Completing the square for a quartic single well

(a) A particle on the line has H = −d²/dx² + V with V = 9x⁴ − x²/4 − 2x (ħ²/2m = 1). E₀ is its lowest energy. Bound E₀ from below by factorizing H, and from above by a trial state.
(b) As in (a), with V = 9x⁴ − x²/2 − 2x.
(c) As in (a), with V = 9x⁴ − 4x² − 2x.

Bounds are rounded outwards (lower ones down, upper ones up). Gaps, and the percentages by which bounds miss, come from the rounded numbers as printed.

(a) For real W(x), integrating ‖ψ′ + Wψ‖² by parts gives H = A†A + U, with A = d/dx + W and U = V + W′ − W². As A†A ≥ 0, E₀ ≥ inf U, and a number lies under U if the difference can be written with no negative term.

With W = ax, U = 9x⁴ − (a² + 1/4)x² − 2x + a, and inf U is largest near a = 1.75. For W = 2x,
  W′ = 2 and W² = 4x²
  U = 9x⁴ − 17x²/4 − 2x + 2
  U − 2/5 = 9x⁴ − 17x²/4 − 2x + 8/5 = 9(x² − 1/3)² + (7/4)(x − 4/7)² + 1/35 ≥ 0
so E₀ ≥ 2/5 = 0.4.

With W = bx + a, U = 9x⁴ − (b² + 1/4)x² − (2ab + 2)x + b − a², and inf U is largest near a = −0.461 and b = 2.17. For W = 2x − 1/2,
  W′ = 2 and W² = 4x² − 2x + 1/4
  U = 9x⁴ − 17x²/4 + 7/4
  U − 6/5 = 9x⁴ − 17x²/4 + 11/20 = 9(x² − 17/72)² + 139/2880 ≥ 0
so E₀ ≥ 6/5 = 1.2.

Upper bound. The mean energy of any trial state is at least E₀. Take ψ = φ = e^(−3(x − 1/12)²/2), so that ψ′/φ = 1/4 − 3x. Averaging over the normalized φ², x is Gaussian with mean 1/12 and variance 1/6, so ⟨x⟩ = 1/12, ⟨x²⟩ = 25/144 and ⟨x⁴⟩ = 1873/20736. Then
  kinetic = ⟨9x² − 3x/2 + 1/16⟩ = 25/16 − 1/8 + 1/16 = 3/2
  potential = ⟨9x⁴ − x²/4 − 2x⟩ = 1873/2304 − 25/576 − 1/6 = 463/768
and E₀ ≤ 3/2 + 463/768 = 1615/768 < 2.103.

So 1.200 ≤ E₀ ≤ 2.103, a gap of 34% of the zero-point energy (2.65). Numerically (uncertified) E₀ ≈ 2.0381. On the same scale the lower bounds 0.400 and 1.200 miss it by 62% and 32%, and the upper by 2.4%. In the numerical state, and for the last W, ⟨A†A⟩ makes up 30% of E₀ − 6/5 and ⟨U − 6/5⟩ the other 70%.

(b) With W = ax, U = 9x⁴ − (a² + 1/2)x² − 2x + a, and inf U is largest near a = 1.71. For W = 2x,
  W′ = 2 and W² = 4x²
  U = 9x⁴ − 9x²/2 − 2x + 2
  U − 1/3 = 9x⁴ − 9x²/2 − 2x + 5/3 = 9(x² − 1/3)² + (3/2)(x − 2/3)² ≥ 0
so E₀ ≥ 1/3 > 0.33.

With W = bx + a, U = 9x⁴ − (b² + 1/2)x² − (2ab + 2)x + b − a², and inf U is largest near a = −0.468 and b = 2.14. For W = 2x − 1/2,
  W′ = 2 and W² = 4x² − 2x + 1/4
  U = 9x⁴ − 9x²/2 + 7/4
  U − 19/16 = 9x⁴ − 9x²/2 + 9/16 = 9(x² − 1/4)² ≥ 0
so E₀ ≥ 19/16 > 1.18.

Upper bound. Take ψ = φ = e^(−3(x − 1/6)²/2), so that ψ′/φ = 1/2 − 3x. Averaging over the normalized φ², x is Gaussian with mean 1/6 and variance 1/6, so ⟨x⟩ = 1/6, ⟨x²⟩ = 7/36 and ⟨x⁴⟩ = 145/1296. Then
  kinetic = ⟨9x² − 3x + 1/4⟩ = 7/4 − 1/2 + 1/4 = 3/2
  potential = ⟨9x⁴ − x²/2 − 2x⟩ = 145/144 − 7/72 − 1/3 = 83/144
and E₀ ≤ 3/2 + 83/144 = 299/144 < 2.08.

So 1.18 ≤ E₀ ≤ 2.08, a gap of 34% of the zero-point energy (2.64). Numerically (uncertified) E₀ ≈ 1.991. On the same scale the lower bounds 0.33 and 1.18 miss it by 63% and 31%, and the upper by 3.4%. In the numerical state, and for the last W, ⟨A†A⟩ makes up 30% of E₀ − 19/16 and ⟨U − 19/16⟩ the other 70%.

(c) With W = ax², U = (9 − a²)x⁴ − 4x² + (2a − 2)x, and inf U is largest near a = 1.00. For W = x²,
  W′ = 2x and W² = x⁴
  U = 8x⁴ − 4x²
  U + 1/2 = 8x⁴ − 4x² + 1/2 = 8(x² − 1/4)² ≥ 0
so E₀ ≥ −1/2 = −0.5.

With W = kx² + bx + a, U = (9 − k²)x⁴ − 2bkx³ − (2ak + b² + 4)x² + (−2ab + 2k − 2)x + b − a², and inf U is largest near a = −0.386, b = 1.38 and k = 0.852. For W = x²/2 + 3x/2 − 1/2,
  W′ = x + 3/2 and W² = x⁴/4 + 3x³/2 + 7x²/4 − 3x/2 + 1/4
  U = 35x⁴/4 − 3x³/2 − 23x²/4 + x/2 + 5/4
  U − 1/4 = 35x⁴/4 − 3x³/2 − 23x²/4 + x/2 + 1 = (35/4)(x² − 3x/35 − 1/3)² + 2x²/105 + 1/36 ≥ 0
so E₀ ≥ 1/4 = 0.25.

Upper bound. Take ψ = φ = e^(−3(x − 1/4)²/2), so that ψ′/φ = 3/4 − 3x. Averaging over the normalized φ², x is Gaussian with mean 1/4 and variance 1/6, so ⟨x⟩ = 1/4, ⟨x²⟩ = 11/48 and ⟨x⁴⟩ = 115/768. Then
  kinetic = ⟨9x² − 9x/2 + 9/16⟩ = 33/16 − 9/8 + 9/16 = 3/2
  potential = ⟨9x⁴ − 4x² − 2x⟩ = 345/256 − 11/12 − 1/2 = −53/768
and E₀ ≤ 3/2 − 53/768 = 1099/768 < 1.44.

So 0.25 ≤ E₀ ≤ 1.44, a gap of 43% of the zero-point energy (2.75). Numerically (uncertified) E₀ ≈ 1.258. On the same scale the lower bounds −0.50 and 0.25 miss it by 64% and 37%, and the upper by 6.6%. In the numerical state, and for the last W, ⟨A†A⟩ makes up 22% of E₀ − 1/4 and ⟨U − 1/4⟩ the other 78%.